Free energy of the Ising antiferromagnet on the sodalite net

The infinite sodalite net has sites A to F in each cell (x,y,z). The bonds are A–B, A–C, A–D(1,0,0), A–E(0,0,−1), B–C(0,1,0), B–D, B–F(0,0,−1), C–E, C–F(1,0,0), D–E(0,1,0), D–F, E–F and their translates, where a bare letter means cell 0. Each site has a spin + or −, and δᵢⱼ is 1 for equal spins and 0 otherwise. The Boltzmann weight has a factor (1/2)^δᵢⱼ for each bond. Up to a shift of the energy's zero, that is H = −ΣJσᵢσⱼ with βJ = −0.347. Z sums these weights on a box of N sites with free boundaries. Bound p = lim (ln Z)/N, which is −βf per site.

Bounds are rounded outwards (lower ones down, upper ones up). Gaps and percentages come from the printed numbers.

Label sublattices by x + y + z mod 2, and give the states +, − independent probabilities (1/10, 9/10) on A₀, B₁, C₁, D₀, E₀ and F₁; (9/10, 1/10) on A₁, B₀, C₀, D₁, E₁ and F₀. By Gibbs–Bogoliubov, p is at least any state's entropy plus its mean log weight, here 0.3251 + (9/25) ln(1/2), so p ≥ 0.0755.

Order the sites by z, then y, then x, then letter, and write the weight as a product of one factor W per site, which depends on that site and on a few earlier ones, its shield. Summing over the last site turns its W into a number R(shield), and so on backwards, so each site multiplies Z by between min R and max R. Moving a positive factor from some sites in one W to their translates in another leaves p unchanged, and can make R more even. Each site is numbered 0, and its shield 1, 2, … is the first k of its list, but always includes those before the semicolon, with which it interacts.
A: E(0,0,−1); B(0,−1,0), F(0,0,−1), F(1,0,−1), A(−1,0,0), D(0,−1,0), D(1,−1,0), C(−1,0,0), E(0,1,−1), E(1,0,−1)
B: A, F(0,0,−1); A(−1,0,0), E(0,1,−1), C(−1,0,0), F(0,1,−1), D(0,−1,0), B(−1,0,0), F(1,1,−1), B(0,−1,0)
C: A, B(0,−1,0); D(0,−1,0), D(1,−1,0), C(−1,0,0), B(1,−1,0), F(1,0,−1), B, A(−1,0,0), E(1,0,−1)
D: B, A(−1,0,0); C(−1,0,0), C, D(0,−1,0), B(−1,0,0), E(0,1,−1), F(0,1,−1), E(−1,1,−1), E(−1,0,0)
E: C, D(0,−1,0); D, C(−1,0,0), F(0,−1,0), E(−1,0,0), E(0,−1,0), E(−1,−1,0), D(1,−1,0), F(−1,0,0)
F: E, D, C(−1,0,0); E(−1,0,0), F(−1,0,0), F(0,−1,0), F(−1,−1,0), B, C, E(0,−1,0)
Shield states are listed up to reversing all spins.

With nothing moved, only the sites that interact with site 0 matter.
A: W = (1/2)^δ₀₁, and R = 1/2 + 1 = 3/2 always.
B: W = (1/2)^(δ₀₁ + δ₀₂), so R(++) = 1/4 + 1 = 5/4, R(+−) = 2×1/2 = 1.
C: W = (1/2)^(δ₀₁ + δ₀₂), so R(++) = 1/4 + 1 = 5/4, R(+−) = 2×1/2 = 1.
D: W = (1/2)^(δ₀₁ + δ₀₂), so R(++) = 1/4 + 1 = 5/4, R(+−) = 2×1/2 = 1.
E: W = (1/2)^(δ₀₁ + δ₀₂), so R(++) = 1/4 + 1 = 5/4, R(+−) = 2×1/2 = 1.
F: W = (1/2)^(δ₀₁ + δ₀₂ + δ₀₃), so R(+++) = 1/8 + 1 = 9/8, R(++−) = R(+−+) = R(+−−) = 1/4 + 1/2 = 3/4.
Hence 3/2 × 1 × 1 × 1 × 1 × 3/4 ≤ e^(6p) ≤ 3/2 × 5/4 × 5/4 × 5/4 × 5/4 × 9/8, and 0.019 ≤ p ≤ 0.236.

At k = 2, move factors from 1,2 of C to 0,2 of A.
A: W = (1/2)^δ₀₁ · (4/3)^δ₀₂, so R(++) = 2/3 + 1 = 5/3, R(+−) = 1/2 + 4/3 = 11/6.
B: W = (1/2)^(δ₀₁ + δ₀₂), so R(++) = 1/4 + 1 = 5/4, R(+−) = 2×1/2 = 1.
C: W = (1/2)^(δ₀₁ + δ₀₂) · (3/4)^δ₁₂, so R(++) = 3/16 + 3/4 = 15/16, R(+−) = 2×1/2 = 1.
D: W = (1/2)^(δ₀₁ + δ₀₂), so R(++) = 1/4 + 1 = 5/4, R(+−) = 2×1/2 = 1.
E: W = (1/2)^(δ₀₁ + δ₀₂), so R(++) = 1/4 + 1 = 5/4, R(+−) = 2×1/2 = 1.
F: W = (1/2)^(δ₀₁ + δ₀₂ + δ₀₃), so R(+++) = 1/8 + 1 = 9/8, R(++−) = R(+−+) = R(+−−) = 1/4 + 1/2 = 3/4.
Hence 5/3 × 1 × 15/16 × 1 × 1 × 3/4 ≤ e^(6p) ≤ 11/6 × 5/4 × 1 × 5/4 × 5/4 × 9/8, and 0.026 ≤ p ≤ 0.233.

At k = 3, move factors from 1,2 of B to 0,3 of A; 1,2 of C to 0,2 of A; 2,3 of C to 1,0 of D; 1,2 of D to 0,3 of B and 1,2 of E to 0,3 of C.
A: W = (1/2)^δ₀₁ · (7/6)^δ₀₃ · (5/4)^δ₀₂, so R(+++) = 35/48 + 1 = 83/48, R(++−) = 5/8 + 7/6 = 43/24, R(+−+) = 7/12 + 5/4 = 11/6, R(+−−) = 1/2 + 35/24 = 47/24.
B: W = (1/2)^(δ₀₁ + δ₀₂) · (6/7)^δ₁₂ · (5/4)^δ₀₃, so R(+++) = R(+−+) = R(+−−) = 15/56 + 6/7 = 9/8, R(++−) = 3/14 + 15/14 = 9/7.
C: W = (1/2)^(δ₀₁ + δ₀₂) · (4/5)^(−δ₀₃ + δ₁₂) · (13/12)^δ₂₃, so R(+++) = 13/48 + 13/15 = 91/80, R(++−) = 1/5 + 1 = 6/5, R(+−+) = 5/8 + 1/2 = 9/8, R(+−−) = 13/24 + 65/96 = 39/32.
D: W = (1/2)^(δ₀₁ + δ₀₂) · (12/13)^δ₀₁ · (4/5)^δ₁₂, so R(+++) = R(++−) = 12/65 + 4/5 = 64/65, R(+−+) = R(+−−) = 6/13 + 1/2 = 25/26.
E: W = (1/2)^(δ₀₁ + δ₀₂) · (4/5)^δ₁₂, and R = 1/5 + 4/5 = 1 always.
F: W = (1/2)^(δ₀₁ + δ₀₂ + δ₀₃), so R(+++) = 1/8 + 1 = 9/8, R(++−) = R(+−+) = R(+−−) = 1/4 + 1/2 = 3/4.
Hence 83/48 × 9/8 × 9/8 × 25/26 × 1 × 3/4 ≤ e^(6p) ≤ 47/24 × 9/7 × 39/32 × 64/65 × 1 × 9/8, and 0.076 ≤ p ≤ 0.204.

Next, arbitrary moved factors are optimized for each side separately, the lower one by a local search. The upper bound is then the Markov entropy decomposition, which replaces the entropy per site by that of a site given its shield. Gaps are relative to Δ = p, the gain over uniformly random states, which is 0.127 at the midpoint of the best bounds.
k | shield states | p ≥ | p ≤ | gap/Δ | time
1 | 13 | 0.019 | 0.236 | 171% | 0.08 s
2 | 14 | 0.032 | 0.225 | 152% | 0.08 s
3 | 24 | 0.081 | 0.176 | 75% | 0.1 s
4 | 48 | 0.092 | 0.164 | 57% | 0.2 s
6 | 192 | 0.110 | 0.147 | 29% | 0.2 s
8 | 768 | 0.115 | 0.141 | 20% | 0.5 s
10 | 3,072 | 0.118 | 0.136 | 14% | 4 s

The table's lower bounds first beat the product state's at k = 3. The Bethe approximation, 0.1178, lies 0.16% of Δ below the best lower bound. At k = 6, the upper bound is 0.236 with nothing moved, no better with one-site factors and 0.147 with pairs, as with all factors.

The local distribution that attains the k = 10 upper bound has, uncertified, ⟨δᵢⱼ⟩ = 0.268, against 0.180 in the product state. With the weight (1/2)^(δᵢⱼ) changed to w^(δᵢⱼ), the bounds on p are these.
w | product state ≥ | k = 6 ≥ | k = 6 ≤
1/5 | 0.001 | −0.432 | 0.003
1/3 | 0.012 | −0.155 | 0.029
2/5 | 0.027 | −0.041 | 0.063
1/2 | 0.075 | 0.110 | 0.147
3/5 | 0.182 | 0.244 | 0.256
2/3 | 0.287 | 0.3275 | 0.3318
4/5 | 0.470 | 0.48233 | 0.48272